Kerr modes with hopping on the complete bipartite graph of 2 + 3 sites

The a are boson annihilation operators, with no limit on the numbers n = a†a. Enclose the lowest eigenvalue E₀ of
  (a) H = −2a₁†a₁ − 2a₂†a₂ − 2a₃†a₃ − 2a₄†a₄ − 2a₅†a₅ + 2a₁†²a₁² + 2a₂†²a₂² + 2a₃†²a₃² + 2a₄†²a₄² + 2a₅†²a₅² − (a₃†a₁ + a₄†a₁ + a₅†a₁ + 8a₁² + a₃†a₂ + a₄†a₂ + a₅†a₂ + 8a₂² + 2a₃² + 2a₄² + 2a₅² + h.c.)
  (b) H = a₁†a₁ − 4a₂†a₂ + a₃†a₃ + a₄†a₄ + a₅†a₅ + a₁†²a₁² + 2a₂†²a₂² + 3a₃†²a₃² + 3a₄†²a₄² + 3a₅†²a₅² − (3a₃†a₁ + 3a₄†a₁ + 3a₅†a₁ + 6a₁² + a₃†a₂ + a₄†a₂ + a₅†a₂ + 6a₃² + 6a₄² + 6a₅² + h.c.)
  (c) H = 4a₁†a₁ + 4a₂†a₂ + 4a₃†a₃ + 4a₄†a₄ + 4a₅†a₅ + 3a₁†²a₁² + 3a₂†²a₂² + a₃†²a₃² + a₄†²a₄² + a₅†²a₅² − (3a₃†a₁ + 3a₄†a₁ + 3a₅†a₁ + 3a₁² + 3a₃†a₂ + 3a₄†a₂ + 3a₅†a₂ + 3a₂² + 6a₃² + 6a₄² + 6a₅² + h.c.)

(a) With |A|² = A†A, put each term that changes the n's into a square:
  (1/6)|2a₁ − 3a₃|² = (2/3)a₁†a₁ + (3/2)a₃†a₃ − (a₃†a₁ + h.c.)
  (1/6)|2a₁ − 3a₄|² = (2/3)a₁†a₁ + (3/2)a₄†a₄ − (a₄†a₁ + h.c.)
  (1/6)|2a₁ − 3a₅|² = (2/3)a₁†a₁ + (3/2)a₅†a₅ − (a₅†a₁ + h.c.)
  (1/6)|2a₂ − 3a₃|² = (2/3)a₂†a₂ + (3/2)a₃†a₃ − (a₃†a₂ + h.c.)
  (1/6)|2a₂ − 3a₄|² = (2/3)a₂†a₂ + (3/2)a₄†a₄ − (a₄†a₂ + h.c.)
  (1/6)|2a₂ − 3a₅|² = (2/3)a₂†a₂ + (3/2)a₅†a₅ − (a₅†a₂ + h.c.)
  (8/5)|−5 + a₁²|² = 40 + (8/5)a₁†²a₁² − (8a₁² + h.c.)
  (8/5)|−5 + a₂²|² = 40 + (8/5)a₂†²a₂² − (8a₂² + h.c.)
  |−2 + a₃²|² = 4 + a₃†²a₃² − (2a₃² + h.c.)
  |−2 + a₄²|² = 4 + a₄†²a₄² − (2a₄² + h.c.)
  |−2 + a₅²|² = 4 + a₅†²a₅² − (2a₅² + h.c.)
Since a†²a² = n(n − 1), what is left is −92 and a function of each whole number n:
  (2/5)n₁(n₁ − 1) − 4n₁ ≥ −12, at n₁ = 5
  (2/5)n₂(n₂ − 1) − 4n₂ ≥ −12, at n₂ = 5
  n₃(n₃ − 1) − 5n₃ ≥ −9, at n₃ = 3
  n₄(n₄ − 1) − 5n₄ ≥ −9, at n₄ = 3
  n₅(n₅ − 1) − 5n₅ ≥ −9, at n₅ = 3
The squares are nonnegative, so adding all this gives E₀ ≥ −143.

For an upper bound, take coherent states with α = (2.2, 2.2, 1.4, 1.4, 1.4), which replace each a and a† by its α. Then ⟨H⟩ = −2·4.84 − 2·4.84 − 2·1.96 − 2·1.96 − 2·1.96 + 2·23.4256 + 2·23.4256 + 2·3.8416 + 2·3.8416 + 2·3.8416 − 2·3.08 − 2·3.08 − 2·3.08 − 16·4.84 − 2·3.08 − 2·3.08 − 2·3.08 − 16·4.84 − 4·1.96 − 4·1.96 − 4·1.96 = −129.728.

Hence −143 ≤ E₀ ≤ −129.728, a gap of 10% of the trial energy's depth below the vacuum (at 0).

(b) Take
  (3/2)|a₁ − 2a₃|² = (3/2)a₁†a₁ + 6a₃†a₃ − (3a₃†a₁ + h.c.)
  (1/5)|3a₁ − 5a₄|² = (9/5)a₁†a₁ + 5a₄†a₄ − (3a₄†a₁ + h.c.)
  (1/5)|3a₁ − 5a₅|² = (9/5)a₁†a₁ + 5a₅†a₅ − (3a₅†a₁ + h.c.)
  |a₂ − a₃|² = a₂†a₂ + a₃†a₃ − (a₃†a₂ + h.c.)
  |a₂ − a₄|² = a₂†a₂ + a₄†a₄ − (a₄†a₂ + h.c.)
  |a₂ − a₅|² = a₂†a₂ + a₅†a₅ − (a₅†a₂ + h.c.)
  (3/4)|−8 + a₁²|² = 48 + (3/4)a₁†²a₁² − (6a₁² + h.c.)
  2|−3 + a₃²|² = 18 + 2a₃†²a₃² − (6a₃² + h.c.)
  2|−3 + a₄²|² = 18 + 2a₄†²a₄² − (6a₄² + h.c.)
  2|−3 + a₅²|² = 18 + 2a₅†²a₅² − (6a₅² + h.c.)
What is left is −102 and
  (1/4)n₁(n₁ − 1) − (41/10)n₁ ≥ −189/10, at n₁ = 9
  2n₂(n₂ − 1) − 7n₂ ≥ −10, at n₂ = 2
  n₃(n₃ − 1) − 6n₃ ≥ −12, at n₃ = 3
  n₄(n₄ − 1) − 5n₄ ≥ −9, at n₄ = 3
  n₅(n₅ − 1) − 5n₅ ≥ −9, at n₅ = 3
So E₀ ≥ −1609/10 = −160.9.

For an upper bound, take coherent states with α = (2.8, 1.4, 1.6, 1.6, 1.6). Then ⟨H⟩ = 7.84 − 4·1.96 + 2.56 + 2.56 + 2.56 + 61.4656 + 2·3.8416 + 3·6.5536 + 3·6.5536 + 3·6.5536 − 6·4.48 − 6·4.48 − 6·4.48 − 12·7.84 − 2·2.24 − 2·2.24 − 2·2.24 − 12·2.56 − 12·2.56 − 12·2.56 = −144.5088.

Hence −160.9 ≤ E₀ ≤ −144.5088, a gap of 11% of the trial energy's depth below the vacuum (at 0).

(c) Take
  (1/2)|3a₁ − 2a₃|² = (9/2)a₁†a₁ + 2a₃†a₃ − (3a₃†a₁ + h.c.)
  (1/2)|3a₁ − 2a₄|² = (9/2)a₁†a₁ + 2a₄†a₄ − (3a₄†a₁ + h.c.)
  (1/2)|3a₁ − 2a₅|² = (9/2)a₁†a₁ + 2a₅†a₅ − (3a₅†a₁ + h.c.)
  (1/2)|3a₂ − 2a₃|² = (9/2)a₂†a₂ + 2a₃†a₃ − (3a₃†a₂ + h.c.)
  (1/2)|3a₂ − 2a₄|² = (9/2)a₂†a₂ + 2a₄†a₄ − (3a₄†a₂ + h.c.)
  (1/2)|3a₂ − 2a₅|² = (9/2)a₂†a₂ + 2a₅†a₅ − (3a₅†a₂ + h.c.)
  (3/10)|−5 + 2a₁²|² = 15/2 + (6/5)a₁†²a₁² − (3a₁² + h.c.)
  (3/10)|−5 + 2a₂²|² = 15/2 + (6/5)a₂†²a₂² − (3a₂² + h.c.)
  |−6 + a₃²|² = 36 + a₃†²a₃² − (6a₃² + h.c.)
  |−6 + a₄²|² = 36 + a₄†²a₄² − (6a₄² + h.c.)
  |−6 + a₅²|² = 36 + a₅†²a₅² − (6a₅² + h.c.)
What is left is −123 and
  (9/5)n₁(n₁ − 1) − (19/2)n₁ ≥ −177/10, at n₁ = 3
  (9/5)n₂(n₂ − 1) − (19/2)n₂ ≥ −177/10, at n₂ = 3
  nothing on site 3
  nothing on site 4
  nothing on site 5
So E₀ ≥ −792/5 = −158.4.

For an upper bound, take coherent states with α = (1.5, 1.5, 2.5, 2.5, 2.5). Then ⟨H⟩ = 4·2.25 + 4·2.25 + 4·6.25 + 4·6.25 + 4·6.25 + 3·5.0625 + 3·5.0625 + 39.0625 + 39.0625 + 39.0625 − 6·3.75 − 6·3.75 − 6·3.75 − 6·2.25 − 6·3.75 − 6·3.75 − 6·3.75 − 6·2.25 − 12·6.25 − 12·6.25 − 12·6.25 = −146.4375.

Hence −158.4 ≤ E₀ ≤ −146.4375, a gap of 8.2% of the trial energy's depth below the vacuum (at 0).